A separable force with a repulsive part

An s wave u(r), with u(0) = 0, has the energy ∫u′² − g(∫Au)² + h(∫Bu)², where A = e^(−r/2) − e^(−r), B = e^(−4r), g = 60 and h = 24. Enclose its lowest energy E₀.

Bounds are rounded outwards (lower ones down, upper ones up), and the test's values are rounded towards 1. Gaps and percentages come from the rounded numbers as printed.

Dropping both positive terms, E₀ ≥ −g∫A² = −60(1 − 2/3 − 2/3 + 1/2) = −10. To keep the kinetic energy, let [·, ·] be the form of the inverse of κ² − d²/dr², so that [e^(−ar), e^(−br)] = 1/((a + b)(a + κ)(b + κ)). By Cauchy–Schwarz, E₀ ≥ −κ² exactly when g([A, A] − [A, B]²/(1/h + [B, B])) ≤ 1.

Without the repulsion, κ = 7/2 passes, as g[A, A] = 60(1/16 − 1/27 − 1/27 + 2/81) = 85/108 ≤ 1. So E₀ ≥ −49/4.

At κ = 13/4, [A, A] = 16/225 − 32/765 − 32/765 + 8/289 = 328/21675, [A, B] = 32/3915 − 16/2465 = 112/66555 and [B, B] = 2/841. The test gives 60(328/21675 − (112/66555)²/(889/20184)) ≤ 0.905, so E₀ ≥ −169/16.

At κ = 3, [A, A] = 4/49 − 1/21 − 1/21 + 1/32 = 83/4704, [A, B] = 4/441 − 1/140 = 17/8820 and [B, B] = 1/392. The test gives 60(83/4704 − (17/8820)²/(13/294)) ≥ 1.053, so E₀ < −9.

So −10.00 ≤ E₀ ≤ −9.00, a gap of 11% of the binding energy. Numerically (uncertified) E₀ ≈ −9.506. On the same scale the lower bounds −10.00, −12.25 and −10.57 miss it by 5.2%, 29% and 11%, and the upper by 5.3%.